Closed-walk bounds for the Γ-matrix Kitaev model on a modulated square lattice, K = (2, 2, 3, 1)

Spins 3/2, each with five anticommuting Hermitian matrices Γ that square to 1, sit on an infinite square lattice with a periodic pattern of couplings. Its 2D cell has four sites (A1, A2, B1, B2), and B2(0,1) is B2 shifted by (0,1) cells. Each cell's eight bonds form four symmetry classes:
class 1, K₁ = 2: A1–B1, A2–B2 (making dimers)
class 2, K₂ = 2: B1–B2(0,1), B1–B2(−1,1) (making chains)
class 3, K₃ = 3: A1–A2, A1–A2(−1,0) (making chains)
class 4, K₄ = 1: A1–B1(1,0), A2–B2(1,0) (making dimers)
A site uses a different Γ for each of its bonds in H = Σ K ΓᵢΓⱼ. Bound the ground-state energy per site, e, without assuming a flux sector.

Bounds are rounded outwards (lower ones down, upper ones up). Gaps come from the printed bounds.

Kitaev's mapping turns H into free Majorana fermions with conserved bond signs uᵢⱼ = −uⱼᵢ = ±1. For the best signs, e = −⟨|ε|⟩/2, averaged over the eigenvalues ε of Mᵢⱼ = iKuᵢⱼ. Row sums show |ε| ≤ 9. The moments μₙ = ⟨εⁿ⟩ count closed walks, and odd loops cancel against their reverses. Let w₁, w₂, w₃, w₄, w₅, w₆ be the mean product of iu around these loops, from −1 (π flux) to 1:
w₁: A1–A2–B2–A2(−1,0), two squares a cell
w₂: A1–B1–B2(0,1)–B1(1,0), two squares a cell
w₃: A1–A2–A1(1,0)–B1(1,0)–B2(0,1)–B1, two hexagons a cell
w₄: A1–A2(−1,0)–B2–A2–A1(1,0)–B1(1,0), two hexagons a cell
w₅: A1–A2–B2(1,0)–B1(1,−1)–B2–A2(−1,0), two hexagons a cell
w₆: A1–B1–B2(0,1)–A2(0,1)–B2(1,1)–B1(1,0), two hexagons a cell
With ΣK² = 23 at A1 and 13 at B1,
  μ₂ = 18
  μ₄ = 584 + 72w₁ + 32w₂
  μ₆ = 22614 + 6372w₁ + 2352w₂ + 864w₃ + 216w₄ + 216w₅ + 96w₆
  μ₈ = 951376 + 424656w₁ + 141696w₂ + 86400w₃ + 28512w₄ + 24192w₅ + 10752w₆ + 32960v
where −1 ≤ v ≤ 1 averages the 36 further loops a cell that 8 steps can trace.

Cauchy–Schwarz gives e ≥ −√μ₂/2 ≥ −2.1214. An even polynomial that touches t = |ε| from above at 3 and 6 uses more:
  32076 + 6075t² − 108t⁴ + t⁶ − 26244t = (t − 3)²(t − 6)²(99 + 18t + t²) ≥ 0.
Averaging gives 26244⟨|ε|⟩ ≤ 100968 − 1404w₁ − 1104w₂ + 864w₃ + 216w₄ + 216w₅ + 96w₆, which is at most 104868, at w₁ = −1, w₂ = −1, w₃ = 1, w₄ = 1, w₅ = 1 and w₆ = 1. So e ≥ −971/486 > −1.9980.

For a trial sector, take u = 1 along each bond as listed, but −1 on B1–B2(−1,1) and A1–A2(−1,0), repeated in every cell. Then w₁ = −1, w₂ = −1, w₃ = 1, w₄ = 1, w₅ = 1 and w₆ = 1, and this sector has μ₄ = 480 and μ₆ = 15282. Hölder's inequality gives e ≤ −√(μ₂³/μ₄)/2 ≤ −1.7428, and polynomials under |ε| of degree 8 and 60 give −1.9233 and −1.9744. An uncertified band sum is −1.9747.

Any even polynomial above |ε| on [0, 9] bounds e from below once every loop is given its worst flux. A linear program picks one of each degree, and Sturm's theorem checks it. The last two columns describe the uncertified optimum, and like the gap they use the loop relations.
degree | loop types | e ≥ | with loop relations | relative gap to −1.9744 | touches at t | w₁, w₂, w₃, w₄
2 | 0 | −2.1214 | −2.1214 | 7.4% | 4.2 | –
4 | 2 | −2.0657 | −2.0657 | 4.6% | 3.9, 9.0 | −1, −1
6 | 6 | −1.9975 | −1.9975 | 1.2% | 2.9, 5.8 | −1, −1, 1, 1
8 | 24 | −1.9975 | −1.9937 | 0.98% | 2.8, 5.7, 9.0 | −1, −1, 1, 1
10 | 108 | −1.9975 | −1.9832 | 0.45% | 2.3, 4.3, 6.2 | −0.99, −0.99, 1, 1
The 4722 loop relations at degree 10 are among the linear inequalities that follow when two loops' signs fix that of a third.

The best lower bound is the table's entry for degree 10 with loop relations, from a separate polynomial that isn't printed. So −1.9832 ≤ e ≤ −1.9744. At degree 10 with the loop relations, w₁ ≥ −0.82 would force e ≥ −1.9739, so over 91% of those squares have π flux; and w₂ ≥ −0.8 would force e ≥ −1.9739, so over 90% of those squares have π flux; and w₃ ≤ 0.82 would force e ≥ −1.9740, so over 91% of those hexagons have zero flux. Only w₁, w₂ and w₃ were tested in this way.